Low levels of a sum of two powers, bounded by tangent power laws

In the continuum in three dimensions, H = −∇² + V(r) (ħ = 1, mass ½), with V(r) = r − 0.2/r. A level (n,ℓ) has n radial nodes and angular momentum ℓ. Bound (0,0), (0,1), (1,0), (0,3), (2,0), (1,2), (0,4), (1,3) and (3,0), with errors relative to each level's kinetic energy.

Bounds are rounded outwards (lower ones down, upper ones up). Errors and gaps come from the printed numbers.

Here V′ = 0.2/r² + 1 is positive, and V″ = −0.4/r³. If V is a convex function of h(r), each tangent c + a h lies below V and bounds every level from below, by min–max. Concavity gives upper bounds. Any contact radius t is valid. The tables round the best t, and give the tangent's a and c, the level in the potential a h, and the bound that results. Errors are measured from the middle of the node count's intervals, in the last table.

For h = −1/r, rV″ + 2V′ = 2 is positive, so V is convex in h. Then a = 0.2 + t² and c = 2t. The Coulomb levels give E ≥ c − 0.25a²/N², with N = n + ℓ + 1. This is best where t³V′ = 0.2t + t³ equals 2N².
level | N | t | a | c | level of a h | lower | error
(0,0) | 1 | 1.21 | 1.6641 | 2.4200 | −0.6923 | 1.727 | 52%
(0,1) | 2 | 1.97 | 4.081 | 3.940 | −1.041 | 2.89 | 32%
(1,0) | 2 | 1.97 | 4.081 | 3.940 | −1.041 | 2.89 | 77%
(0,3) | 4 | 3.2 | 10.44 | 6.400 | −1.703 | 4.69 | 17%
(2,0) | 3 | 2.6 | 6.960 | 5.200 | −1.346 | 3.85 | 84%
(1,2) | 4 | 3.2 | 10.44 | 6.400 | −1.703 | 4.69 | 46%
(0,4) | 5 | 3.7 | 13.89 | 7.400 | −1.929 | 5.47 | 14%
(1,3) | 5 | 3.7 | 13.89 | 7.400 | −1.929 | 5.47 | 38%
(3,0) | 4 | 3.2 | 10.44 | 6.400 | −1.703 | 4.69 | 88%

For h = r², rV″ − V′ = −0.6/r² − 1 is negative, so V is concave in h. Then a = 0.1/t³ + 0.5/t and c = 0.5t − 0.3/t. The oscillator gives E ≤ c + M√a, with M = 4n + 2ℓ + 3. This is best where t³V′ = 0.2t + t³ equals 0.5M².
level | M | t | a | c | level of a h | upper | error
(0,0) | 3 | 1.61 | 0.33452 | 0.6187 | 1.7351 | 2.354 | 22%
(0,1) | 5 | 2.3 | 0.2256 | 1.020 | 2.375 | 3.40 | 12%
(1,0) | 7 | 2.9 | 0.1765 | 1.347 | 2.941 | 4.29 | 23%
(0,3) | 9 | 3.4 | 0.1496 | 1.612 | 3.481 | 5.10 | 6.6%
(2,0) | 11 | 3.9 | 0.12989 | 1.873 | 3.964 | 5.84 | 22%
(1,2) | 11 | 3.9 | 0.12989 | 1.873 | 3.964 | 5.84 | 15%
(0,4) | 11 | 3.9 | 0.12989 | 1.8731 | 3.9644 | 5.838 | 5.1%
(1,3) | 13 | 4.4 | 0.1148 | 2.132 | 4.405 | 6.54 | 12%
(3,0) | 15 | 4.8 | 0.10507 | 2.338 | 4.862 | 7.20 | 22%

For h = r, V″ = −0.4/r³ is negative, so V is concave in h. Then a = 0.2/t² + 1 and c = −0.4/t. By scaling, E ≤ c + ε a^(2/3), where ε is a node-count bound for −∇² + r.
level | ε | t | a | c | level of a h | upper | error
(0,0) | 2.3382 | 1.52 | 1.0866 | −0.2632 | 2.4713 | 2.209 | 5.0%
(0,1) | 3.3613 | 2.2 | 1.04132 | −0.1818 | 3.4533 | 3.272 | 1.2%
(1,0) | 4.088 | 2.7 | 1.02743 | −0.1481 | 4.1624 | 4.015 | 3.2%
(0,3) | 5.051 | 3.3 | 1.018365 | −0.12121 | 5.11265 | 4.9915 | 0.26%
(2,0) | 5.5206 | 3.7 | 1.0146 | −0.1081 | 5.5742 | 5.467 | 2.2%
(1,2) | 5.6298 | 3.7 | 1.0146 | −0.1081 | 5.6845 | 5.577 | 0.72%
(0,4) | 5.7945 | 3.8 | 1.01385 | −0.10526 | 5.84788 | 5.7427 | 0.16%
(1,3) | 6.3322 | 4.2 | 1.011338 | −0.09524 | 6.37997 | 6.2848 | 0.43%
(3,0) | 6.7868 | 4.5 | 1.00988 | −0.0889 | 6.8314 | 6.743 | 1.7%

A validated node count gives the true levels. They are shown with the gap between the best bounds above, the uncertified kinetic energy and mean radius, and the local power 1 + rV″/V′ there:
level | E between | envelope gap | ⟨T⟩ | ⟨r⟩ | power
(0,0) | 2.1673 and 2.1674 | 57% | 0.839 | 1.50 | 0.84
(0,1) | 3.2579 and 3.2580 | 33% | 1.16 | 2.21 | 0.92
(1,0) | 3.9702 and 3.9703 | 80% | 1.40 | 2.69 | 0.95
(0,3) | 4.98697 and 4.98698 | 18% | 1.71 | 3.35 | 0.96
(2,0) | 5.4254 and 5.4255 | 86% | 1.87 | 3.65 | 0.97
(1,2) | 5.5633 and 5.5634 | 47% | 1.90 | 3.73 | 0.97
(0,4) | 5.73949 and 5.73950 | 14% | 1.95 | 3.84 | 0.97
(1,3) | 6.27569 and 6.27570 | 38% | 2.13 | 4.20 | 0.98
(3,0) | 6.7048 and 6.7049 | 90% | 2.29 | 4.50 | 0.98

Of the eight steps between these levels in order of energy, the envelopes prove (0,0) < (0,1) and (1,0) < (0,3). Convexity in −1/r itself (Baumgartner–Grosse–Martin) puts (1,0) above (0,1), (1,2) above (0,3) and (1,3) above (0,4), in fact by 0.71, 0.58 and 0.54. Concavity in r² puts (2,0) below (1,2) and (1,2) below (0,4), in fact by 0.14 and 0.18.